Boundary terms in a cluster bound for the Hubbard model on the strained honeycomb lattice at n = 5/8

Spin-½ electrons move on an infinite two-dimensional lattice with sites A and B in each cell. Each cell's bonds, with the far end's cell offset in brackets, are of two types:
  α (zigzag chains): B–A(1,0), B–A(0,1), with t = 1
  β (between chains): A–B, with t = 2
Each site has three bonds.

  H = −Σ_bonds t T_ij + Σ_sites U d_i,

with T_ij = Σ_σ (c†_iσ c_jσ + h.c.), n_i = n_i↑ + n_i↓ and d_i = n_i↑ n_i↓. Here U = 2. There are n = 5/8 electrons per site, or 5/4 per cell, and e is the ground-state energy per site.

Take the cluster A01 B01 A02 B10 A11 B11, with sites numbered 1 to 6 in that order. Sites are named by position, so B10 is site B of cell (1,0). Which equalities between the means of equivalent operators raise its lower bound on e most, once the weights of H's own terms are optimized?

Bounds are rounded outwards (lower ones down, upper ones up). Gaps and percentages come from the printed numbers.

Averaging a ground state over the lattice's symmetries keeps its energy and gives equivalent terms equal means. All sites are equivalent. So if a cluster operator h has the same total coefficient, for each type of term, as one cell of H − μ Σ n_i, then 2e − 1.25μ = ⟨h⟩, which is at least the lowest level λ of h over all sectors of particle number and Sᶻ. Each bound has its own best μ, and a cluster's means refer to a mixture of the lowest states of h with the right density. The cluster has the bonds α 23 25 45, β 12 56. Equal weights give
  h = −(2/3)(T_23 + T_25 + T_45) − (T_12 + T_56) + (2/3)(d_1 + d_2 + d_3 + d_4 + d_5 + d_6) − μ[(1/3)(n_1 + n_2 + n_3 + n_4 + n_5 + n_6)],
and e ≥ −2.1736 at μ ≈ −2.11. The largest sector has 400 states. Some of the means that should agree are (uncertified)
  d_1 0.074, d_2 0.182, d_3 0.017;
  T_23 1.058, T_25 0.617;
  n_1 0.631, n_2 0.902, n_3 0.342.
The optimized weights, at μ = −1.64, round to
  h = −0.77(T_23 + T_45)/2 − 1.23 T_25 − 2(T_12 + T_56)/2 + 0.87(d_1 + d_6)/2 + 2.98(d_2 + d_5)/2 + 0.15(d_3 + d_4)/2 + 0.85(n_1 + n_6)/2 + 2.17(n_2 + n_5)/2 + 0.26(n_3 + n_4)/2.
With 0, 1, 2, … electrons the lowest levels are about 0.00, −0.99, −1.739, −1.775, −1.777, −1.56, −1.33, −1.01, −0.62, 1.00, 2.78, 6.41, 10.56. The proved minimum gives e ≥ [−1.7767 − 1.64 × 1.25]/2 ≥ −1.9134. A separate certificate, not shown, has less rounded coefficients, and its own minimum over all particle numbers gives −1.9131.

Upper bounds come from trial states. Uncorrelated sites, filled at random so as to minimize just the on-site terms, have energy 0. A Hartree–Fock state with no appreciable local spins and about equal densities on all sites gives e ≤ −1.5779. Separate strips holding 11/12 of the bonds, in matrix-product states of bond dimension 50, give e ≤ −1.4998. A gap is the distance from a lower bound to −1.5779, relative to the energy 1.5779 gained over the uncorrelated sites.

If operators F and G are equivalent in the lattice, a multiple of F − G may be added to h, and the best one forces ⟨F⟩ = ⟨G⟩. Below, operators are averaged over the permutations generated by (1 6)(2 5)(3 4). We write S_i for the spin at i, X_ij = Σ_σ (c†_iσ c_jσ + h.c.) n_i,−σ, Y_ij = Σ_σ (c†_iσ c_jσ + h.c.)(n_i,−σ − n_j,−σ)² and S_ij = ½ c†_i σ c_j + h.c. (σ being the Pauli matrices). For the five types of operator whose means disagree most, among simple ones on up to three orbitals, imposing just the most violated relation gives
  T_13 − T_15, with mean 0.580: e ≥ −1.8276;
  Y_13 − Y_15, with mean 0.385: e ≥ −1.8562;
  n_2 T_46 − n_3 T_15, with mean 0.376: e ≥ −1.8496;
  n_2 T_13 − n_2 T_15, with mean 0.371: e ≥ −1.8437;
  X_31 − X_26, with mean 0.175: e ≥ −1.8853.
Each step below makes such trials and keeps the best, reoptimizing all coefficients. An arrow is a translation, and ~ another symmetry.
step | F | G | their sites | ⟨F⟩, ⟨G⟩ before | both after | lower bound | its rise as a share of the starting gap
1 | T_13 | T_15 | A01 A02 ~ A01 A11 | 1.131, 0.551 | 0.669 | −1.8276 | 26%
2 | X_15 | X_13 | A01 A11 ~ A01 A02 | 0.217, 0.168 | 0.201 | −1.8260 | 0.5%
3 | Y_25 | Y_23 | B01 A11 ~ B01 A02 | 0.388, 0.369 | 0.381 | −1.8257 | 0.1%
4 | Y_13 | Y_15 | A01 A02 ~ A01 A11 | 0.334, 0.312 | 0.312 | −1.8254 | 0.1%
5 | X_35 | X_24 | A02 A11 ~ B01 B10 | −0.004, −0.023 | −0.020 | −1.8251 | 0.1%
6 | n_3 T_15 | n_2 T_46 | A02 A01 A11 ~ B01 B10 B11 | 0.446, 0.425 | 0.424 | −1.8250 | 0.03%
7 | S_2·S_45 | S_3·S_25 | B01 B10 A11 ~ A02 B01 A11 | 0.016, 0.011 | 0.014 | −1.8249 | 0.03%

Optimizing the weights of H's terms imposes 5 relations and gives −1.9131. Whole families, with P_ij = c†_i↑ c†_i↓ c_j↓ c_j↑ + h.c. and R_kij = c†_k↑ c†_k↓ (c_i↓ c_j↑ + c_j↓ c_i↑) + h.c., add to that:
family | more relations | lower bound | share of that gap closed
+ T_ij | 1 | −1.8276 | 26%
+ n_k T_ij | 5 | −1.8342 | 24%
+ Y_ij | 2 | −1.8562 | 17%
+ S_k·S_ij | 5 | −1.8591 | 16%
+ n_k S_i·S_j | 5 | −1.8655 | 14%
+ d_k T_ij | 5 | −1.8688 | 13%
+ S_i·S_j | 2 | −1.8690 | 13%
+ R_kij | 5 | −1.8700 | 13%
+ X_ij | 7 | −1.8702 | 13%
+ P_ij | 2 | −1.8816 | 9.4%
+ n_i n_j | 2 | −1.8903 | 6.8%
+ n_i d_j | 7 | −1.8970 | 4.8%
+ d_k S_i·S_j | 5 | −1.9018 | 3.4%
+ n_k n_i n_j | 1 | −1.9026 | 3.1%
+ d_i d_j | 2 | −1.9103 | 0.8%
+ the families on up to two orbitals together | 25 | −1.8242 | 27%
+ the families on up to three orbitals together | 56 | −1.8241 | 27%
The first eight families' largest mismatches at the optimized weights are T_13 1.131 against T_15 0.551; n_2 T_46 0.692 against n_3 T_15 0.316; Y_13 0.635 against Y_15 0.250; S_1·S_25 −0.139 against S_1·S_23 −0.272; n_3 S_1·S_5 −0.018 against n_2 S_4·S_6 −0.088; d_2 T_46 0.080 against d_3 T_15 0.034; S_1·S_5 −0.033 against S_1·S_3 −0.145; R_123 0.308 against R_125 0.155.
The last row took 0.6 s from a warm start, and the seven chosen relations reach 99.1% of its gain over their starting point.

The gap 0.2462 of the best bound splits among the terms of H by the difference of their uncertified means:
term | coefficient per site | mean in the bound | in the best trial state | part of the gap
d_i | 2 | 0.073 | 0.098 | 0.050
T_ij on α bonds | −1 | 0.796 | 0.642 | 0.154
T_ij on β bonds | −1 | 1.174 | 1.132 | 0.042

Result: −1.8241 ≤ e ≤ −1.5779, a gap of 16%. The lower bound comes from adding the families on up to three orbitals together, by a separate certificate that is not shown.